Temple's bound for H₆⁵⁺ as an uneven chain

Nuclei 1–6, each of charge 1, are fixed on the z axis at 0, 1.2, 2, 2.8, 4 and 5.2. An electron in ℝ³, at distances r₁, …, r₆ from them, has H = −½Δ − 1/r₁ − … − 1/r₆ in atomic units. We enclose its ground energy E from a trial function's mean ⟨H⟩ and variance σ².

Bounds are rounded outwards (lower ones down, upper ones up), and gaps come from the printed numbers. Each basis's ⟨H⟩ and Eckart's numerator are rounded up, and ρ and Eckart's denominator down.

The point group is C∞v, and no two sites are equivalent. The distances, which the sums use unrounded, are
site | to 1 | to 2 | to 3 | to 4 | to 5 | to 6 | others' charge/distance, summed | ⟨H⟩ in its 1s orbital
1 | 0 | 1.2 | 2 | 2.8 | 4 | 5.2 | 2.13 | −2.43
2 | 1.2 | 0 | 0.8 | 1.6 | 2.8 | 4 | 3.32 | −3.12
3 | 2 | 0.8 | 0 | 0.8 | 2 | 3.2 | 3.81 | −3.35
4 | 2.8 | 1.6 | 0.8 | 0 | 1.2 | 2.4 | 3.48 | −3.28
5 | 4 | 2.8 | 2 | 1.2 | 0 | 1.2 | 2.77 | −2.91
6 | 5.2 | 4 | 3.2 | 2.4 | 1.2 | 0 | 2.00 | −2.32

The ground state has no node, so the group leaves it unchanged, and all trial functions below are invariant too. If ρ is at most the next level of that symmetry, then ⟨(H−E)(H−ρ)⟩ ≥ 0, so E ≥ ⟨H⟩ − σ²/(ρ − ⟨H⟩) once ⟨H⟩ < ρ. Birman–Schwinger with N Sturmian shells on each of the 6 sites and a bounded tail certifies these floors under the first three such levels:
N | lowest | second | third | time
2 | −4.74 | −4.12 | −3.89 | 30 ms
4 | −4.02 | −3.29 | −2.82 | 20 ms
6 | −3.92 | −3.14 | −2.62 | 40 ms
8 | −3.90 | −3.12 | −2.58 | 60 ms
12 | −3.90 | −3.11 | −2.56 | 0.2 s
20 | −3.888 | −3.098 | −2.551 | 2.0 s
So take ρ = −3.1.

As a first trial function u, add up
e^(−2.5r₁²);
−e^(−0.3r₂²) + 6e^(−2.5r₂²);
5e^(−0.3r₃²) + 10e^(−2.5r₃²);
8e^(−2.5r₄²);
3e^(−2.5r₅²).
With T = −½Δ and V = T − H, normalized u has ⟨T⟩ = 1.238, ⟨V⟩ = 5.028, ‖Tu‖² = 4.63, 2⟨Tu,Vu⟩ = 17.97 and ⟨V²⟩ = 29.22. So ⟨H⟩ is in [−3.791, −3.790] and σ² = ‖Hu‖² − ⟨H⟩² ≈ 4.63 − 17.97 + 29.22 − 14.37, from unrounded integrals, is at most 1.51, which gives E ≥ −3.791 − 1.51/0.69 ≥ −5.98.

Now give each site Gaussians with exponents 0.06×2.5ʲ, j = 0–31 for s, 1–10 for p, 1–6 for d and 2–4 for f, and keep their combinations of that symmetry; the interval integrals take 16 s. Temple uses the Ritz vector, and Lehmann's bound is Temple's maximized over the basis, which grows in j or in angular momentum, whichever gives the smaller σ². The split is the percentage of σ² within 0.08 of a site, from 0.08 to 0.8, and beyond 0.8 (uncertified).
basis | size | ⟨H⟩ | σ² ≤ | split | Temple | Lehmann | its gap/(−E)
s, j≤3 | 24 | −3.794 | 1.45 | 39/52/9 | −5.89 | −5.67 | 48%
s, j≤6 | 42 | −3.884 | 0.624 | 86/14/<1 | −4.68 | −4.60 | 18%
s, j≤10 | 66 | −3.886 | 0.129 | 86/13/1 | −4.06 | −4.04 | 4.0%
s, j≤15 | 96 | −3.8860 | 0.0287 | 41/57/2 | −3.923 | −3.921 | 0.90%
sp, j≤15 | 156 | −3.8867 | 0.0145 | 79/19/2 | −3.906 | −3.905 | 0.47%
sp, j≤20 | 186 | −3.88677 | 0.00443 | 32/63/5 | −3.8925 | −3.8916 | 0.12%
spd, j≤20 | 222 | −3.88687 | 0.00119 | 98/2/<1 | −3.8884 | −3.8884 | 0.039%
spd, j≤25 | 252 | −3.886874 | 0.000148 | 82/13/5 | −3.88707 | −3.88706 | 0.0048%
spd, j≤31 | 288 | −3.8868744 | 3.83×10⁻⁵ | 31/51/18 | −3.886924 | −3.886915 | 0.0010%
spdf, j≤31 | 306 | −3.8868745 | 3.26×10⁻⁵ | 33/46/21 | −3.886916 | −3.886912 | 0.00096%
In the last row Temple's bound is 3.26×10⁻⁵/0.787 ≈ 4.1×10⁻⁵ under ⟨H⟩, and beats the Sturmian floor −3.888.

Raising the top exponent from 5.5×10⁶ to 5.3×10⁸ divides σ² by 8.0 and lifts Temple's bound by 0.0013, while the unrounded ⟨H⟩ moves by less than 10⁻⁹. A missing cusp costs variance in proportion to (charge × ψ)² at the site. The best ψ has |ψ| = 0.11 at {1}, |ψ| = 0.55 at {2}, |ψ| = 0.84 at {3}, |ψ| = 0.66 at {4}, |ψ| = 0.21 at {5} and |ψ| = 0.037 at {6}, which, counting every site, predicts shares of 1%, 20%, 47%, 29%, 3% and <1%; within 0.08 of the sites, the row spd, j≤20 has 1%, 20%, 47%, 29%, 3% and <1%.

Leaving out some of the 306 functions moves the two unrounded bounds as follows:
left out | ⟨H⟩ rises by | Lehmann falls by
j>10 | 7.3×10⁻⁶ | 0.13
exponents up to 0.15 | 3.2×10⁻⁶ | 2.4×10⁻⁵
p | 8.5×10⁻⁵ | 0.0045
d | 4.9×10⁻⁵ | 0.0021
f | 8.3×10⁻⁸ | 3.0×10⁻⁶
those on {1} | 0.00034 | 0.00056
those on {2} | 0.0037 | 0.0050
those on {3} | 0.0082 | 0.077
those on {4} | 0.0055 | 0.022
those on {5} | 0.0013 | 0.00068
those on {6} | 4.6×10⁻⁵ | 8.2×10⁻⁵

The second level's floor from N = 2, −4.12, is under E itself and can't serve as ρ. With ρ = −3.29 from N = 4, Temple's last gap would be 5.5×10⁻⁵ in place of 4.1×10⁻⁵. Lehmann's method with two levels under ρ = −2.56 gives E ≥ −3.886897. Its floor for the second level of this symmetry, with the second Ritz value, puts that level in [−3.096864, −3.096814], which is [0.790010, 0.790083] above E. By Eckart's inequality, at most (⟨H⟩ − E)/(ρ − E) ≤ 2.3×10⁻⁵/0.786 ≤ 3.0×10⁻⁵ of the last Ritz vector's squared norm lies outside the true state. Altogether −3.886897 ≤ E ≤ −3.8868745.